Bound states of a waveguide junction with three leads

· · · · A →
· · B · C ·
· D E · F ·
← G H I J K
· · · L · ↓

A to L are unit squares. Each arrow continues its row or column to infinity. With hard walls, bound the eigenvalues λₙ of −∇² below the continuum.

Bounds are rounded outwards (lower ones down, upper ones up). Gaps and binding energies come from the printed numbers.

The leads are 1 wide, so the continuum's edge is π² = 9.869604. Hersch's method gives each shared border its own number p, and adds p∫ψ² over that border to the energy on one side and −p∫ψ² on the other, which changes nothing in total. Each piece then separates into intervals with these Robin coefficients at their ends (∞ at walls), and λ₁ is at least the lowest piece's level. The table gives each interval's two coefficients and its ground state, with rounded constants and coordinates measured within the piece, and adds up the exact levels, each rounded down.

piece | x ends: ground state | y ends: ground state | level ≥
A | (∞, 2.43): sin(2.37x) | (−1.5, ∞): sinh(1.29(1−y)) | 5.61 − 1.66 = 3.95
B | (∞, ∞): sin(πx) | (−2.4, ∞): sinh(2.36(1−y)) | 9.86 − 5.56 = 4.30
C | (∞, ∞): sin(πx) | (−2.4, 1.5): cosh(2.41(1−y) + 0.73) | 9.86 − 5.81 = 4.05
D | (∞, −0.3): sin(1.35x) | (−0.2, ∞): sin(1.43(1−y)) | 1.82 + 2.05 = 3.87
E | (0.3, ∞): sin(1.74(1−x)) | (−0.2, 2.4): sin(0.982(1−y) + 0.39) | 3.03 + 0.96 = 3.99
F | (∞, ∞): sin(πx) | (−2.4, 2.4): exp(−2.4y) | 9.86 − 5.76 = 4.10
G | (2.43, −0.1): sin(1.06x + 0.41) | (∞, 0.2): sin(1.69y) | 1.13 + 2.85 = 3.98
H | (0.1, 1.3): cos(1.01x − 0.099) | (∞, 0.2): sin(1.69y) | 1.01 + 2.85 = 3.86
I | (−1.3, 1.3): exp(−1.3x) | (2.4, ∞): sin(2.36(1−y)) | −1.69 + 5.58 = 3.89
J | (−1.3, 1.5): sinh(1.28(1−x) + 1.3) | (∞, 2.4): sin(2.36y) | −1.66 + 5.58 = 3.92
K | (−1.5, ∞): sinh(1.29(1−x)) | (2.43, ∞): sin(2.37(1−y)) | −1.66 + 5.61 = 3.95
L | (∞, ∞): sin(πx) | (∞, −2.4): sinh(2.36y) | 9.86 − 5.56 = 4.30

The leads at A, G and K, with p = −2.43, have π² − 2.43² ≥ 3.96. So λ₁ ≥ 3.86.

Cutting off a lead 1.5 widths down with a Robin wall of coefficient κ leaves a tail that costs at least its threshold minus κ². So λₙ is at least the smaller of that and the cut region's n-th level, which finite elements bound by Lehmann–Goerisch. The same functions, with tails that decay at the rate κ, give upper bounds. Binding is the edge minus the upper bound.

n | κ | lower | upper | binding/edge | gap/binding
1 | 2.36 | 4.29663 | 4.29667 | 56.5% | 0.00072%
2 | 1.655 | 7.12717 | 7.12742 | 27.8% | 0.0091%
3 | 1.097 | 8.66504 | 8.66529 | 12.2% | 0.021%
4 | 0.8181 | 9.19979 | 9.20006 | 6.78% | 0.040%
5 | 0.7148 | 9.35808 | 9.35839 | 5.18% | 0.061%

Neumann cuts at the arrows' tails leave level 6 at or above 10.33, so exactly five levels lie below the edge. The maps give the trial probabilities in percent (uncertified), with the sign of ψ, or ± where both signs matter.

n = 1, with 1% in the leads:
 ·  ·  · <1  ·
 ·  1  · <1  ·
21 26  · <1  ·
24 26  1 <1 <1
 ·  · <1  ·  ·

n = 2, with 2% in the leads:
  ·   ·   ·  <1   ·
  ·  <1   ·  <1   ·
 −1  <1   ·  +8   ·
 −1  +3 +31 +40  +9
  ·   ·  +5   ·   ·

n = 3, with 9% in the leads:
  ·   ·   ·  <1   ·
  ·  <1   ·  −1   ·
 −4  ±1   ·  −5   ·
 −6 +13 +24 −14 −17
  ·   ·  +6   ·   ·

n = 4, with 30% in the leads:
  ·   ·   · +45   ·
  ·  <1   · +21   ·
 <1  <1   ·  +2   ·
 <1  <1  <1  −1  −1
  ·   ·  <1   ·   ·

n = 5, with 22% in the leads:
  ·   ·   ·  <1   ·
  ·  +7   ·  <1   ·
 ±4 +29   ·  <1   ·
−29  ±2  −3  ±1  +2
  ·   ·  −1   ·   ·